Two bosons and an impurity in a one-dimensional trap

Two identical bosons A of mass 1 and an atom B of mass 2 move on a continuous line, each in a harmonic trap with ħ = ω = 1. Pairs repel by gδ(x − x′), with g(AA) = 5 and g(AB) = 0.5. E is the third level of odd parity of the internal motion, without the centre of mass's ½.

Bounds are rounded outwards (lower ones down, upper ones up). Gaps come from the printed numbers.

In mass-scaled coordinates this is a plane oscillator, where a pair of reduced mass μ makes a δ line of strength γ = g√μ: 5√(1/2) = 3.5355 for AA and 0.5√(2/3) = 0.40825 for AB. Each ordering fills a wedge of angle φ, with cos²φ = (1/2) × (2/3)/1² = 1/3 (54.736°) for AAB and cos²φ = (2/3) × (2/3)/2² = 1/9 (70.529°) for ABA. Free levels are 2, 4, 4, 6, 6, 6, 8, 8, …, and hard cores on all three pairs give 3 + 180°/54.736° in AAB, so 4 ≤ E ≤ 6.289.

In the free states with (3, 0) and (1, 2) quanta along and across AA, √π V = 3.5355 × [[1, 0], [0, 1/2]] + 2 × 0.40825 × [[7/27, −0.0642], [−0.0642, 11/18]] ≈ [[3.747, −0.052], [−0.052, 2.267]], with eigenvalues 2.265 and 3.749, so first order estimates 4 + 3.749/√π = 6.115.

Weinstein weakens each line by letting it act on only n Hermite modes. With G their free resolvent, each negative eigenvalue of 1/γ + G(ε) is a level lifted above ε. Take ε = 4.61 and the mode x exp(−x²/2), which leaves 3.11 for the motion across. On one line G = Γ(−1.305)/2Γ(−0.805) = −0.280086. Between lines whose directions differ by θ, √π G = Σⱼ C(2j, j) 4⁻ʲ cos²ʲ⁻¹θ (cos²θ − 2j sin²θ)/(2j + 2 − ε):
AA and AB, θ = 54.736°: √(1/3) × [−1/2.61 + (1/2)/0.61 − (7/24)/1.39 − (55/432)/3.39 − (175/3456)/5.39 + …], so the whole series gives G = 0.057348
AB and the other AB, θ = 180° − 70.529°: −√(1/9) × [−1/2.61 + (5/6)/0.61 − (31/216)/1.39 − (235/11664)/3.39 − 0.00263/5.39 + …], so G = −0.164226.
On AA and the normalized sum of the AB modes (whose coupling to AA gains √2), 1/γ + G = [[0.282843 − 0.280086, 0.081102], [0.081102, 2.449490 − 0.280086 − 0.164226]], with eigenvalues −0.00052 and 2.01. Of three free levels under 4.61, two can stay, so E ≥ 4.61. At 4.66, [[0.049, 0.052], [0.052, 2.070]] lifts zero of three, too few.

Rayleigh–Ritz with polynomials in each wedge's polar coordinates gives upper bounds. Gaps are relative to the shift from 4, about 0.880.
n | trial functions | lower | upper | gap | time
1 | hard cores | 4.61 | 6.29 | 191% | 70 ms
2 | 12 | 4.86 | 5.92 | 120% | 80 ms
4 | 40 | 4.87866 | 4.87954 | 0.10% | 0.098 s
8 | 84 | 4.879419 | 4.879513 | 0.011% | 0.14 s
16 | 180 | 4.879499 | 4.879513 | 0.0016% | 0.29 s
32 | 288 | 4.8795105 | 4.8795127 | 0.00025% | 0.58 s
So 4.8795105 ≤ E ≤ 4.8795127. Eight modes give 4.264 without AA (whose trial ⟨V⟩ is 0.263) and 4.726 without AB (whose trial ⟨V⟩ is 0.152).

The same methods enclose the other low levels of this symmetry.
level | free | bounds (lower at n = 8) | all cores hard
lowest | 2 | [2.949619, 2.949648] | 1 + 180°/54.736° ≈ 4.289 in AAB
second | 4 | [4.806524, 4.806534] | 1 + 360°/70.529° ≈ 6.104 in ABA
fourth | 6 | [6.601056, 6.601058] | 1 + 360°/54.736° ≈ 7.577 in AAB
fifth | 6 | [6.779366, 6.779456] | 3 + 360°/70.529° ≈ 8.104 in ABA
sixth | 6 | [6.83716, 6.83732] | 5 + 180°/54.736° ≈ 8.289 in AAB

Scaling all couplings:
g(AA), g(AB) | lower at n = 16 | upper
0.5, 0.05 | 4.1869725 | 4.1869726
2.5, 0.25 | 4.6193977 | 4.6194006
10, 1 | 5.205764 | 5.205795
50, 5 | 5.931877 | 5.931917